Casimir bounds for Cu₁₂ as a 12-site fragment of the honeycomb lattice

All 12 sites are Cu²⁺ (s = 1/2). H = Σ J Sᵢ·Sⱼ over 12 bonds (model values, cm⁻¹):
J = 100 on 1–5, 2–3, 2–6, 3–7, 4–8, 5–6, 5–9, 6–10, 7–8, 7–11, 8–12, 10–11
Bound E₀, the lowest of its 4096 energies, by splitting H into solvable pieces.

Bounds are rounded outwards (lower ones down, upper ones up). Gaps, the slack and its shares come from the printed numbers.

If H is a sum of pieces, E₀ is at least the sum of their lowest eigenvalues. S(A) sums the spins on the sites A, so S(A)² = Σ s(s+1) + 2Σ Sᵢ·Sⱼ. Two such spins of sizes a and b, coupled to c (written a ⊗ b → c), have S(A)·S(B) = [c(c+1) − a(a+1) − b(b+1)]/2. Images are under the 16 symmetries generated by (2 10)(3 11), (4 12) and (1 4)(2 3)(5 8)(6 7)(9 12)(10 11).

Minimizing each bond, E₀ ≥ −12×100×(1/2)×(1/2 + 1) = −900. That would need S₅·S(1,6,9) = −3×0.75 = −2.25, below its minimum −1.25.

A star is a site with some of its neighbours. A linear program shares the couplings among stars:
  100 S₅·S(1,6,9) ≥ −100×(1/2)×(3/2 + 1) = −125; likewise S₈·S(4,7,12)
  50 S₂·S(3,6) ≥ −50×(1/2)×(1 + 1) = −50; likewise S₃·S(2,7), S₁₀·S(6,11) and S₁₁·S(7,10)
  50 S₆·S(2,10) ≥ −50×(1/2)×(1 + 1) = −50; likewise S₇·S(3,11)
Pairs in several pieces get their full J: 2×50 = 100 on 2–3, 2–6 (and pairs equivalent by symmetry). So E₀ ≥ −2×125 − 4×50 − 2×50 = −550.

Any state's mean energy bounds E₀ from above. A collinear state with 2, 4, 5, 7, 10, 12 down satisfies every bond and gives −12×25 = −300. In a coupled state Sᵢ acts as gᵢS(A) (projection theorem), with g = 1 at first. Joining A to B adds the energy K times the product S(A)·S(B), where K = Σ J gᵢgⱼ over the bonds between them:
  Align S(1,9) to 1: g = 1/2.
  Align S(3,6) to 1: g = 1/2.
  Align S(4,12) to 1: g = 1/2.
  Align S(7,10) to 1: g = 1/2.
  S₂ with S(3,6), 1/2 ⊗ 1 → 1/2: product (0.75 − 0.75 − 2)/2 = −1, K = 2×100×(1/2) = 100, energy −100; g scales by (0.75 − 1)/0.75 = −1/3 and 4/3.
  S(4,12) with S₈, 1 ⊗ 1/2 → 1/2: product (0.75 − 2 − 0.75)/2 = −1, K = 2×100×(1/2) = 100, energy −100; g scales by (2 − 1)/0.75 = 4/3 and −1/3.
  S(4,8,12) with S₅, 1/2 ⊗ 1/2 → 1: product (2 − 0.75 − 0.75)/2 = 0.25, K = 0, energy 0; g scales by 1/2 and 1/2.
  S(1,9) with S(4,5,8,12), 1 ⊗ 1 → 0: product (0 − 2 − 2)/2 = −2, K = 2×100×(1/2)×(1/2) = 50, energy −100.
  S(2,3,6) with S(7,10), 1/2 ⊗ 1 → 1/2: product (0.75 − 0.75 − 2)/2 = −1, K = 2×100×(1/2)×(2/3) = 200/3, energy −200/3; g scales by (0.75 − 1)/0.75 = −1/3 and 4/3.
  S(2,3,6,7,10) with S₁₁, 1/2 ⊗ 1/2 → 0: product (0 − 0.75 − 0.75)/2 = −0.75, K = 2×100×(2/3) = 400/3, energy −100.
So E₀ ≤ −4×100 − 200/3 = −1400/3, with S = 0.

method | certified E₀ | relative gap to −502.60
12 bonds | ≥ −900.00 | 79%
+ 20 stars | ≥ −550.00 | 9.4%
+ mixtures of S(A)², S(B)², S(A)·S(B) on pairs, ≤ 6 connected sites, stars or bicliques (<0.1 s) | ≥ −550.00 | 9.4%
SDP, ⟨O†O⟩ ≥ 0 for O linear in the spins (19 moments, <0.1 s) | ≥ −900.01 | 79%
SDP, O quadratic (261 moments, 0.3 s) | ≥ −504.68 | 0.41%
collinear | ≤ −300.00 | 40%
coupled | ≤ −466.66 | 7.2%
diagonalization (blocks ≤ 297, <0.1 s) | −502.61 to −502.60 | 0

Uncertified ⟨Sᵢ·Sⱼ⟩, averaged over images, in the ground state (coupled state in brackets): −0.471 (−0.500) on 1–5, −0.485 (−0.500) on 2–3, −0.427 (−0.417) on 2–6, −0.232 (0.000) on 5–6. The last split's slack, −502.6 + 550 = 47.4, divides among its pieces by how far their means in that state (from unrounded correlations) exceed their minima:
piece | mean | minimum | share with images
50 S₂·S(3,6) | −45.6 | −50 | 37%
100 S₅·S(1,6,9) | −117.5 | −125 | 32%
50 S₆·S(2,10) | −42.7 | −50 | 31%

Diagonalization finds S = 0 for the ground state. It puts other total spins, led by 1, above −499.65, so at least 2.95 cm⁻¹ higher.